Ising model on the strained honeycomb lattice, with J₁, J₂, J₃, J₄′ and J₅

The infinite strained honeycomb lattice has sites (0,0), (0,2), repeated with periods (1,3) and (−1,3), with metric R² = 4x² + y². Each site has a spin σ = ±1, and H = Σ J σᵢσⱼ, counting each pair once, with couplings labelled by symmetry class.

class | R² | example | pairs per site
1 | 4 | (0,0) to (0,2) | 1/2
2 | 5 | (1,−1) to (0,0) | 1
3 | 13 | (0,0) to (1,3) | 2
4′ | 16 | (0,−4) to (0,0) | 1/2
5 | 20 | (0,0) to (2,2) | 1

Bound the ground-state energy per site, E₀, for (J₁, J₂, J₃, J₄′, J₅) = (−12, 12, 2, 7, 5), (3, 1, 3, 2, −3), (4, 1, 1, −2, 3), (−5, −3, 1, −1, 1) and (−3, −2, −2, 1, 1).

With spatial averages C = ⟨σᵢσⱼ⟩, the energy per site is E = (1/2)J₁C₁ + J₂C₂ + 2J₃C₃ + (1/2)J₄′C₄′ + J₅C₅. An inequality that holds in every state of a small cluster can be averaged over all the cluster's symmetry images. That makes it a linear constraint on these moments in any configuration, periodic or not. Below, a, b, c, … are the values on a cluster's sites, in order, and brackets give the classes of their pairs. Each step adds a constraint that the last optimum violates, and minimizes E again. The steps were picked from a wider search, with the final certificate known.

For (−12, 12, 2, 7, 5), E = −6C₁ + 12C₂ + 4C₃ + (7/2)C₄′ + 5C₅. Term by term, E ≥ −61/2 at the moments (C₁, C₂, C₃, C₄′, C₅) = (1, −1, −1, −1, −1).
On the triangle a (1,−1), b (0,0), c (2,2) [ab in class 2; ac in 3; bc in 5], ⟨(a+b+c)²⟩ = 3 + 2C₂ + 2C₃ + 2C₅ ≥ 1, as the sum is odd, so L₁ = 1 + C₂ + C₃ + C₅ ≥ 0. It was −2 at the last optimum; now linear programming gives E ≥ −45/2 at (1, −1, 1, −1, −1).
On the triangle a (1,−1), b (0,0), c (0,2) [bc in 1; ab in 2; ac in 3], (a+b−c)² ≥ 1 gives L₂ = 1 − C₁ + C₂ − C₃ ≥ 0. It was −2; now E ≥ −41/2 at (1, −1, −1, −1, 1).
On (1,−1), (0,0), (1,3) [ab in 2; bc in 3; ac in 4′], (a+b+c)² ≥ 1 gives L₃ = 1 + C₂ + C₃ + C₄′ ≥ 0. It was −2; now E ≥ −29/2 at (1, 0, 0, −1, −1).
The certificate is E + 29/2 = 5L₁ + 4L₂ + 3L₃ + 2(1 − C₁) + (1/2)(1 + C₄′), in which no term is negative. From above, a search of periodic cells suggests σ = −1 only where 3x − y ≡ 0, 10 mod 12 (4-site cell). Per cell 0 of 2, 2 of 4, 4 of 8, 2 of 2 and 4 of 4 pairs are antiparallel, which matches the optimum, so E₀ = −29/2.
Relative to the ordering energy (a uniformly random configuration’s energy minus this one’s), 29/2, the gap went 110%, 55%, 41%, 0, and dropping one constraint reopens it to 62% (L₁), 55% (L₂) or 41% (L₃). The simpler choice of σ = −1 only where y ≡ 0 mod 3 (2-site cell) has moments (−1, −1, 1, −1, −1), so the certificate's nonzero term is 1 − C₁ = 2, and it lies 2·2 = 4 above the lower bound.

For (3, 1, 3, 2, −3), E = (3/2)C₁ + C₂ + 6C₃ + C₄′ − 3C₅. With L₁ to L₃, E ≥ −21/2 at (−1, −1, −1, 1, 1).
On the sites of L₂, (a+b+c)² ≥ 1 gives L₄ = 1 + C₁ + C₂ + C₃ ≥ 0. It was −2, but (−1, 1, −1, −1, 1) still reaches −21/2.
On the sites of L₁, (a−b+c)² ≥ 1 gives L₅ = 1 − C₂ + C₃ − C₅ ≥ 0. It was −2; now E ≥ −15/2 at (1, −1, −1, 1, 1).
The certificate is E + 15/2 = L₃ + (3/2)L₄ + (3/2)L₅ + 2(1 + C₃) + (3/2)(1 − C₅). Take σ = −1 only where x ≡ 0 mod 2 (4-site cell). Per cell 0 of 2, 4 of 4, 8 of 8, 0 of 2 and 0 of 4 pairs are antiparallel, which matches the optimum, so E₀ = −15/2.
Relative to the ordering energy, 15/2, the gap went 40%, 40%, 0, and dropping one constraint reopens it to 27% (L₃), 40% (L₄) or 40% (L₅). For general couplings the multipliers are J₄′/2 on L₃, J₁/2 on L₄, (J₁ − 2J₂ + J₄′)/2 on L₅, J₂ + 2J₃ − J₁ − J₄′ on (1 + C₃) and (2J₂ − J₁ − J₄′ − 2J₅)/2 on (1 − C₅). Varying J₂ alone, the proof holds for −1/2 ≤ J₂ ≤ 5/2. Below −1/2 the structure is beaten by σ = −1 only where y ≡ 0, 5 mod 6 (4-site cell), with moments (−1, 1, −1, −1, −1).

For (4, 1, 1, −2, 3), E = 2C₁ + C₂ + 2C₃ − C₄′ + 3C₅. With L₁ to L₅, E ≥ −7 at (−1, 1, −1, 1, −1).
On the sites of L₃, (b+c−a)² ≥ 1 gives L₆ = 1 − C₂ + C₃ − C₄′ ≥ 0. It was −2; now E ≥ −6 at (−1, 0, 0, 1, −1).
The certificate is E + 6 = (3/2)L₁ + (1/2)L₆ + 2(1 + C₁) + (1/2)(1 − C₄′) + (3/2)(1 + C₅). Take σ = −1 only where y ≡ 0, 1 mod 4 (8-site cell). Per cell 4 of 4, 4 of 8, 8 of 16, 0 of 4 and 8 of 8 pairs are antiparallel, which matches the optimum, so E₀ = −6.
Relative to the ordering energy, 6, the gap went 17%, 0, and dropping one constraint reopens it to 17% (L₆). Dropping just L₁ costs nothing. For general couplings the multipliers are (J₂ + 2J₃)/2 on L₁, (2J₃ − J₂)/2 on L₆, J₁/2 on (1 + C₁), (J₂ − 2J₃ − J₄′)/2 on (1 − C₄′) and (2J₅ − J₂ − 2J₃)/2 on (1 + C₅). Varying J₅ alone, the proof holds for J₅ ≥ 3/2.

For (−5, −3, 1, −1, 1), E = −(5/2)C₁ − 3C₂ + 2C₃ − (1/2)C₄′ + C₅. With L₁ to L₆, E ≥ −8 at (1, 1, −1, −1, −1).
On the sites of L₂, (a−b+c)² ≥ 1 gives L₇ = 1 − C₁ − C₂ + C₃ ≥ 0. It was −2; now E ≥ −5 at (1, 1, 1, 1, −1).
On the sites of L₁, (b+c−a)² ≥ 1 gives L₈ = 1 − C₂ − C₃ + C₅ ≥ 0. It was −2; now E ≥ −4 at (1, 0, 0, 1, −1).
The certificate is E + 4 = (1/2)L₆ + 2L₇ + (1/2)L₈ + (1/2)(1 − C₁) + (1/2)(1 + C₅). Take σ = −1 only where x ≡ 0, 1 mod 4 (8-site cell). Per cell 0 of 4, 4 of 8, 8 of 16, 0 of 4 and 8 of 8 pairs are antiparallel, which matches the optimum, so E₀ = −4.
Relative to the ordering energy, 4, the gap went 100%, 25%, 0, and dropping one constraint reopens it to 100% (L₇) or 25% (L₈). Dropping just L₆ costs nothing. As C₃ = (1/2)L₇ − (1/2)L₈ − (1/2)(1 − C₁) + (1/2)(1 + C₅), any configuration within ε of E₀ has −ε ≤ C₃ ≤ ε.

For (−3, −2, −2, 1, 1), E = −(3/2)C₁ − 2C₂ − 4C₃ + (1/2)C₄′ + C₅. With L₁ to L₈, E ≥ −7 at (1, 1, 1, −1, 1).
On the sites of L₃, (a−b+c)² ≥ 1 gives L₉ = 1 − C₂ − C₃ + C₄′ ≥ 0. It was −2; now E ≥ −6 at (1, 1, 1, 1, 1).
The certificate is E + 6 = L₈ + (1/2)L₉ + (3/2)(1 − C₁) + (1/2)(1 − C₂) + (5/2)(1 − C₃). Take σ = +1 everywhere. Per cell 0 of 1, 0 of 2, 0 of 4, 0 of 1 and 0 of 2 pairs are antiparallel, which matches the optimum, so E₀ = −6.
Relative to the ordering energy, 6, the gap went 17%, 0, and dropping one constraint reopens it to 33% (L₈) or 17% (L₉). For general couplings the multipliers are J₅ on L₈, J₄′/2 on L₉, −J₁/2 on (1 − C₁), (−2J₂ − J₄′ − 2J₅)/2 on (1 − C₂) and (−4J₃ − J₄′ − 2J₅)/2 on (1 − C₃). Varying J₂ alone, the proof holds for J₂ ≤ −3/2.

The searches whose results were kept took 0.4 s.